Energy bounds for the spin-½ Heisenberg chain with bonds from the substitution A → AABB, B → AA

An infinite chain has spins Sₙ of length ½ (ħ = 1). A bond of type A adds Sₙ·Sₙ₊₁ to H, and one of type B adds 0.25 Sₙ·Sₙ₊₁. The letters are those of the infinite word that A → AABB, B → AA generates. Bound the ground-state energy per site, e.

Bounds are rounded outwards (lower ones down, upper ones up). Gaps come from the printed bounds.

The word begins AABBAABBAAAAAABBAABBAAAA. The letter counts transform by [[2, 2], [2, 0]], with leading eigenvalue 1 + √5, so A and B have frequencies (−1 + √5)/2 and (3 − √5)/2. Counting longer words in the substituted ones gives theirs likewise. Share each term equally among the windows of three spins that hold it. H is the sum of the windows' operators, so e is at least the mean of their lowest levels.

bonds | frequency | operator | lowest level
AA | (−5 + 3√5)/4 | 0.5 S₁·S₂ + 0.5 S₂·S₃ | −0.5
AB | (3 − √5)/4 | 0.5 S₁·S₂ + 0.125 S₂·S₃ | −(5 + 2√13)/32 ≈ −0.3816
BA | (3 − √5)/4 | 0.125 S₁·S₂ + 0.5 S₂·S₃ | −(5 + 2√13)/32 ≈ −0.3816
BB | (3 − √5)/4 | 0.125 S₁·S₂ + 0.125 S₂·S₃ | −0.125

So e ≥ −0.3832.

On four spins equal shares give −0.3924. Shares may depend on the word, if they still add up along the chain. These optimized and rounded ones do better:

bonds | frequency | operator | lowest level
AAA | −2 + √5 | 0.3 S₁·S₂ + 0.4 S₂·S₃ + 0.3 S₃·S₄ | −(5 + 2√7)/20 ≈ −0.5146
AAB | (3 − √5)/4 | 0.3 S₁·S₂ + 0.45 S₂·S₃ + 0.05 S₃·S₄ | −(8 + √67)/40 ≈ −0.4046
ABB | (3 − √5)/4 | 0.25 S₁·S₂ + 0.2 S₂·S₃ | −(9 + 2√21)/80 ≈ −0.2271
BAA | (3 − √5)/4 | 0.05 S₁·S₂ + 0.45 S₂·S₃ + 0.3 S₃·S₄ | −(8 + √67)/40 ≈ −0.4046
BBA | (3 − √5)/4 | 0.2 S₂·S₃ + 0.25 S₃·S₄ | −(9 + 2√21)/80 ≈ −0.2271

So e ≥ −0.3628.

On five spins equal shares give −0.3621. These optimized and rounded ones do better:

bonds | frequency | operator | lowest level
AAAA | (−6 + 3√5)/4 | 0.25 S₁·S₂ + 0.25 S₂·S₃ + 0.25 S₃·S₄ + 0.25 S₄·S₅ | −0.4820
AAAB | (−2 + √5)/4 | 0.25 S₁·S₂ + 0.5 S₂·S₃ + 0.75 S₃·S₄ + 0.25 S₄·S₅ | −0.8388
AABB | (3 − √5)/4 | 0 | 0
ABBA | (3 − √5)/4 | 0 | 0
BAAA | (−2 + √5)/4 | 0.25 S₁·S₂ + 0.75 S₂·S₃ + 0.5 S₃·S₄ + 0.25 S₄·S₅ | −0.8388
BAAB | (5 − 2√5)/4 | 0.25 S₁·S₂ + S₂·S₃ + S₃·S₄ + 0.25 S₄·S₅ | −(5 + 2√5)/8 ≈ −1.1840
BBAA | (3 − √5)/4 | 0 | 0

So e ≥ −0.3406.

From above, cut the chain into blocks in symmetrized ground states, so that cut bonds average to zero. For example, open blocks have ground energies −0.750 for A, −0.188 for B, −1.616 for AAA, −1.135 for AAB and −0.948 for ABB. Optimized cuts give e ≤ −0.267 for blocks of up to 2 spins, −0.312 for 4, −0.315 for 6, −0.3239 for 8, −0.3239 for 10, −0.3256 for 12 and −0.3256 for 14. With up to six, the main blocks are AAAAB (35.4% of the spins), AABBA (35.4%) and AAB (29.2%). After 6 substitutions A and B become blocks of 1344 and 832 spins that tile the chain with the frequencies of A and B. On them, matrix-product states of bond dimension 16 have energies of at most −441.31 and −272.32, so the mean energy over the mean length gives e ≤ −0.3280.

In the optimized lower bounds below, each window may pass to the next any operator on their common spins, which can beat the shares printed above. A gap is the distance to −0.3280, as a fraction of |e| ≈ 0.3280.

spins | words | equal shares | gap | optimized | gap | time
3 | 4 | −0.3832 | 17% | −0.3832 | 17% | 0.1 s
4 | 5 | −0.3924 | 20% | −0.3621 | 10% | 0.2 s
5 | 7 | −0.3621 | 10% | −0.339 | 3.4% | 0.3 s
6 | 9 | −0.366 | 12% | −0.3377 | 3.0% | 0.6 s
7 | 11 | −0.354 | 7.9% | −0.3342 | 1.9% | 1 s
8 | 12 | −0.355 | 8.2% | −0.3337 | 1.7% | 4 s

Hence −0.3337 ≤ e ≤ −0.3280. The lower bound comes from the optimized windows of eight spins in this table, by a separate certificate that is not printed.